Moment hierarchy for the spin-1/2 Heisenberg model on the stacked triakis triangular lattice, J = (1, 1, 1, 1)

Spins 1/2 sit on the infinite stacked triakis triangular lattice (identical layers directly above each other). Its 3D cell has three sites (A, B1, B2), and A(1,0,0) is A shifted by (1,0,0) cells. Each cell's twelve bonds form four symmetry classes:
class 1, J₁ = 1: A–A(1,0,0), A–A(0,1,0), A–A(1,−1,0) (in a layer, making sheets)
class 2, J₂ = 1: A–B1, A–B1(1,0,0), A–B1(0,1,0), A–B2, A–B2(−1,0,0), A–B2(0,−1,0) (in a layer, making sheets)
class 3, J₃ = 1: A–A(0,0,1) (between layers, making chains)
class 4, J₄ = 1: B1–B1(0,0,1), B2–B2(0,0,1) (between layers, making chains)
H = Σ J Sᵢ·Sⱼ counts each bond once, with ħ = 1. Bound the ground-state energy per site, e.

Bounds and proved ranges are rounded outwards (lower ends down, upper ends up), and a tiny safety margin can shift even round values. Gaps and percentages come from the printed numbers.

Let c₁, c₂, c₃, c₄ be the means of ⟨S·S⟩ over each class. Then e = c₁ + 2c₂ + (1/3)c₃ + (2/3)c₄. Adding angular momenta shows 3c₂ + 2c₄ ≥ −7/4 on a five-arm star (B1, A, A(−1,0,0), A(0,−1,0), B1(0,0,1), B1(0,0,−1)) and 6c₁ + 6c₂ + 2c₃ ≥ −4 on a 14-arm star. Multiplying by 1/3 and 1/6 and summing gives e ≥ −1.2500.

Any state bounds e from above. These repeat a unit along the given cell vectors, perhaps with commuting or disjoint gates on top, so that interval arithmetic can evaluate them on the infinite lattice.
optimized unit | repeated by | e ≤
twelve unentangled spins | (1,0,0) (1,−2,0) (0,0,2) | −0.5416
twelve spins with 48 commuting gates exp(−iθSᶻSᶻ), one a bond, in local axes | (1,0,0) (1,−2,0) (0,0,2) | −0.6884
one 12-site cluster | (1,0,0) (1,−2,0) (0,0,2) | −0.6348
one 12-site cluster joined by two 4-site and two 2-site gates | (1,0,0) (1,−2,0) (0,0,2) | −0.6739

The matrix ⟨P†Q⟩ over any list of operators is positive semidefinite in every state. A ground state averaged over symmetries keeps its energy, so entries can be equated under translations and 24 point operations, and many vanish or coincide by spin symmetries and time reversal. Optimizing over the remaining entries, or moments, is a semidefinite program, whose dual certificate is verified in interval arithmetic. Lists are centred on A and B1, with 1 included, and reach is the sum of an operator's sites' distances from the centre, in bonds. For example, with A, A(1,0,0), B1 as sites 0 to 2, the matrix's real part, summed over components, includes
P \ Q | S₀ | S₁ | S₂ | iS₀×S₁ | iS₀×S₂
S₀ | 3/4 | c₁ | c₂ | −c₁ | −c₂
S₁ | c₁ | 3/4 | ⟨S₁·S₂⟩ | c₁ | 0
S₂ | c₂ | ⟨S₁·S₂⟩ | 3/4 | 0 | c₂
iS₀×S₁ | −c₁ | c₁ | 0 | 3/8 − (1/2)c₁ | (1/2)⟨S₁·S₂⟩
iS₀×S₂ | −c₂ | 0 | c₂ | (1/2)⟨S₁·S₂⟩ | 3/8 − (1/2)c₂

rung | operators added (how many at each centre) | moments | e ≥ | relative gap to −0.6884 | uncertified c₁, c₂, c₃, c₄ | seconds
1 | Sᵢ to reach 1 (15+6) | 15 | −1.6251 | 136% | 0.125, −0.500, −0.750, −0.750 | <0.1
2 | Sᵢ to reach 2 (71+35) | 68 | −1.6251 | 136% | 0.124, −0.499, −0.750, −0.750 | <0.1
3 | Sᵢ·Sⱼ on bonds to reach 2 (32+8) | 96 | −1.1058 | 61% | −0.041, −0.280, −0.511, −0.501 | <0.1
4 | Sᵢ×Sⱼ on bonds to reach 2 (32+8) | 144 | −0.8322 | 21% | −0.038, −0.210, −0.325, −0.399 | 0.1
5 | rank-2 SᵢSⱼ on bonds to reach 2 (32+8) | 144 | −0.8322 | 21% | −0.038, −0.210, −0.325, −0.399 | 0.1
6 | products of spins two steps apart to reach 2 (387+108) | 1181 | −0.8123 | 18% | −0.033, −0.204, −0.301, −0.405 | 3
7 | Sᵢ to reach 3 (205+124); Sᵢ·Sⱼ on bonds to reach 4 (202+85); Sᵢ×Sⱼ on bonds to reach 3 (124+49); rank-2 SᵢSⱼ on bonds to reach 4 (202+85) | 4326 | −0.7902 | 15% | −0.014, −0.211, −0.300, −0.381 | 43
Rank 2 is the symmetric traceless part of the tensor product, and pairs two steps apart get all three products. The levels of a two-arm star require 2c₃ ≥ −1, but rungs 1, 2 and 3 have −1.500, −1.500 and −1.022. Rung 4 has −0.650.

Starting from rung 6's −0.8123, each group of operators is either dropped or extended by one shell, and the extensions' gains were used to choose rung 7:
operators | e ≥ if dropped | next reach (how many) | moments | e ≥ if extended
Sᵢ | −0.8130 | 3 (205+124) | 1296 | −0.7947
Sᵢ·Sⱼ on bonds | −0.8123 | 3 (124+49) | 1709 | −0.8123
Sᵢ×Sⱼ on bonds | −0.8124 | 3 (124+49) | 2188 | −0.7986
rank-2 SᵢSⱼ on bonds | −0.8123 | 3 (124+49) | 2692 | −0.8123
products of spins two steps apart | −0.8322 | not run | – | –
Dropping products of spins two steps apart costs most, 0.0199 or 16% of that rung's gap. Of the extensions that were run, that of Sᵢ gains most, 0.0176 or 14% of that rung's gap. Adding Sᵢ·Sⱼ on bonds gained 0.5193 at first, but none of that is lost by dropping them now.

Rung 7 raises the −1.2500 worked out above to −0.7902, with a separate certificate that isn't printed. So −0.7902 ≤ e ≤ −0.6884, which is 0.1468 to 0.2486 below the unentangled state's −0.5416. Minimizing and maximizing a mean under rung 6 and e ≤ −0.6884 bounds it too.
symmetry-averaged mean | rung 7, uncertified | best trial state | proved range
c₁ | −0.014 | 0.059 | −0.198 to 0.233
c₂ | −0.211 | −0.215 | −0.325 to −0.038
c₃ | −0.300 | −0.290 | not run
c₄ | −0.381 | −0.333 | −0.481 to −0.174
S·S on A–B1(0,0,1) (2 steps) | 0.135 | not run | −0.013 to 0.239
S·S on A–B1(1,1,0) (2 steps) | −0.004 | not run | −0.271 to 0.245
S·S on A–B1(1,1,1) (3 steps) | 0.013 | not run | ≥ −0.348
S·S on A–B1(0,0,2) (3 steps) | −0.122 | not run | not run

At other values of the spin S, rung 6 and a state with commuting gates, its repeating unit and angles chosen afresh for each row, give these bounds, beside the rung's uncertified means, all divided by S²:
S | e/S² ≥ | e/S² ≤ | relative gap | c₁ | c₂ | c₃ | c₄ | S·S on A–B1(0,0,1)
1 | −2.7069 | −2.4507 | 10% | 0.01 | −0.75 | −1.10 | −1.27 | 0.62
3/2 | −2.5260 | −2.3539 | 7.3% | 0.07 | −0.73 | −1.07 | −1.17 | 0.64
2 | −2.4357 | −2.3063 | 5.6% | 0.10 | −0.71 | −1.06 | −1.13 | 0.64
5/2 | −2.3815 | −2.2780 | 4.5% | 0.11 | −0.71 | −1.05 | −1.10 | 0.65
3 | −2.3454 | −2.2592 | 3.8% | 0.12 | −0.70 | −1.04 | −1.08 | 0.65